A massless particle in a potential that changes its power: local-energy bounds for a nonlocal operator

In the continuum in three dimensions (ħ = c = 1), H = |p| + V(r), where |p| = √(−∇²) and V = 4√(1 + r). Bound the lowest level E for ℓ = 0, ℓ = 1 and ℓ = 3. Gaps are relative to the kinetic energy.

Bounds are rounded outwards (lower ones down, upper ones up). Gaps come from the printed numbers.

Dividing out r^ℓ turns each sector into the radial problem in D = 3 + 2ℓ dimensions. The kernel of |p| is negative off the diagonal, so Barta's inequality survives: E ≥ inf L, with L = V + (|p|ψ)/ψ, for any positive ψ. Take ψ = z^h Q(z), with z = a²/(a² + r²), h = (D + 1)/2 and a polynomial Q. Since z^h is the Poisson kernel, |p| acts on it by a derivative in a, and further derivatives give |p|z^(h+j) = z^h Tⱼ(z)/a, with T₀ = 2hz − 1 and Tⱼ₊₁ = Tⱼ + [Tⱼ/2 − (1 − z)(hTⱼ + zTⱼ′)]/(h + j). For each number of terms, a is chosen anew and linear programs choose Q, which is rounded to integers, and interval arithmetic proves each infimum. The tables show L at a few radii, the Ritz upper bound from the same functions, and the gap between the two bounds.

For ℓ = 0, D = 3, and the recursion starts with T₀ = −1 + 4z, T₁ = −1/4 − 2z + 6z², T₂ = −1/8 − z/2 − 3z² + 8z³ and T₃ = −5/64 − z/4 − 3z²/4 − 4z³ + 10z⁴.
- a = 1 and Q = 1 give L = V + (−1 + 4z) ≥ 6.54, tightest at r ≈ 1.4. This ψ has ⟨|p|⟩ = 3/2 and ⟨V⟩ ≈ 5.3922.
- a = 1.2 and Q = 5 + 2z give L = V + (−55 + 160z + 120z²)/(12Q) ≥ 6.67, tightest at r ≈ 0 and 1.4.
- a = 1 and Q = 20 − 21z + 10z² give L = V + (−16 + 117z − 156z² + 80z³)/Q ≥ 6.777, tightest at r ≈ 0 and 0.93.
- a = 1.2 and Q = 5 + 40z − 64z² + 33z³ give L = V + (−3065 − 11600z + 130320z² − 206080z³ + 105600z⁴)/(384Q) ≥ 6.818, tightest at r ≈ 0.72 and 1.6.
- a = 1 and Q = 10 + 137z − 485z² + 740z³ − 551z⁴ + 164z⁵ give L ≥ 6.842, tightest at r ≈ 0.43, 0.83 and 1.7.
terms | L(0.15) | L(0.5) | L(1) | L(2) | L(5) | lower | upper | gap | lower bound's time
1 | 7.20 | 7.10 | 6.66 | 6.73 | 8.95 | 6.54 | 6.893 | 27% | 7 ms
2 | 6.91 | 6.99 | 6.75 | 6.86 | 9.05 | 6.67 | 6.872 | 15% | 0.2 s
3 | 6.954 | 6.849 | 6.782 | 7.039 | 9.187 | 6.777 | 6.8680 | 6.9% | 0.2 s
4 | 6.997 | 6.866 | 6.836 | 6.860 | 8.553 | 6.818 | 6.8573 | 3.0% | 0.3 s
6 | 6.951 | 6.846 | 6.848 | 6.867 | 8.445 | 6.842 | 6.8570 | 1.1% | 0.4 s
With up to eight terms Ritz reaches 6.8569, which leaves a gap of 1.1% of the kinetic energy, itself about 1.31.

For ℓ = 1, D = 5, and the recursion starts with T₀ = −1 + 6z, T₁ = −1/6 − 2z + 8z², T₂ = −1/16 − 3z/8 − 3z² + 10z³ and T₃ = −1/32 − 3z/20 − 3z²/5 − 4z³ + 12z⁴.
- a = 1.2 and Q = 1 give L = V + (−5 + 30z)/6 ≥ 7.39, tightest at r ≈ 1.8. This ψ has ⟨|p|⟩ = 25/12 and ⟨V⟩ ≈ 5.7393.
- a = 1.5 and Q = 4 + 3z give L = V + (−3 + 12z + 16z²)/Q ≥ 7.57, tightest at r ≈ 0 and 1.7.
- a = 1.2 and Q = 20 − 29z + 14z² give L = V + (−1925 + 20730z − 32880z² + 16800z³)/(144Q) ≥ 7.707, tightest at r ≈ 1.6.
- a = 1.5 and Q = 3 + 55z − 92z² + 48z³ give L = V + (−475 − 3882z + 41232z² − 66720z³ + 34560z⁴)/(90Q) ≥ 7.721, tightest at r ≈ 0.95 and 1.9.
- a = 1.2 and Q = 17 + 174z − 748z² + 1244z³ − 974z⁴ + 299z⁵ give L ≥ 7.731, tightest at r ≈ 0.55, 1.0 and 1.9.
terms | L(0.25) | L(0.8) | L(1.5) | L(3) | L(8) | lower | upper | gap | lower bound's time
1 | 8.43 | 7.99 | 7.44 | 7.86 | 11.28 | 7.39 | 7.823 | 26% | 6 ms
2 | 7.92 | 7.90 | 7.60 | 8.01 | 11.37 | 7.57 | 7.759 | 11% | 0.2 s
3 | 7.941 | 7.714 | 7.709 | 8.151 | 11.468 | 7.707 | 7.7553 | 2.9% | 0.3 s
4 | 7.976 | 7.733 | 7.734 | 7.916 | 10.690 | 7.721 | 7.7468 | 1.5% | 0.3 s
6 | 8.005 | 7.740 | 7.744 | 7.945 | 11.004 | 7.731 | 7.7467 | 0.93% | 0.5 s
With up to eight terms Ritz reaches 7.7465, which leaves a gap of 0.92% of the kinetic energy, itself about 1.69.

For ℓ = 3, D = 9, and the recursion starts with T₀ = −1 + 10z, T₁ = −1/10 − 2z + 12z², T₂ = −1/40 − z/4 − 3z² + 14z³ and T₃ = −1/112 − z/14 − 3z²/7 − 4z³ + 16z⁴.
- a = 1.5 and Q = 1 give L = V + (−2 + 20z)/3 ≥ 8.58, tightest at r ≈ 2.5. This ψ has ⟨|p|⟩ = 3 and ⟨V⟩ ≈ 6.1919.
- a = 2 and Q = 1 + 3z give L = V + (−13 + 40z + 360z²)/(20Q) ≥ 8.8, tightest at r ≈ 2.5.
- a = 1.5 and Q = 17 − 39z + 26z² give L = V + (−55 + 966z − 2184z² + 1456z³)/(6Q) ≥ 8.941, tightest at r ≈ 1.2 and 2.4.
- a = 2 and Q = 1 + 33z − 60z² + 32z³ give L = V + (−108 − 1515z + 19680z² − 33880z³ + 17920z⁴)/(70Q) ≥ 8.986, tightest at r ≈ 2.3.
- With six terms the search removed under 15% of the error, so no bound is listed.
terms | L(0.4) | L(1.2) | L(2) | L(5) | L(12) | lower | upper | gap | lower bound's time
1 | 10.29 | 9.33 | 8.66 | 9.68 | 13.86 | 8.58 | 9.192 | 28% | 7 ms
2 | 9.34 | 9.22 | 8.87 | 9.78 | 13.88 | 8.8 | 9.012 | 9.6% | 0.2 s
3 | 11.297 | 8.941 | 8.973 | 9.926 | 14.009 | 8.941 | 9.0070 | 3.0% | 0.2 s
4 | 9.314 | 8.992 | 8.993 | 9.719 | 13.377 | 8.986 | 9.0032 | 0.78% | 0.3 s
With up to eight terms Ritz reaches 9.0030, which leaves a gap of 0.77% of the kinetic energy, itself about 2.21.

The step from ℓ = 0 to ℓ = 1 is between 0.874 and 0.905.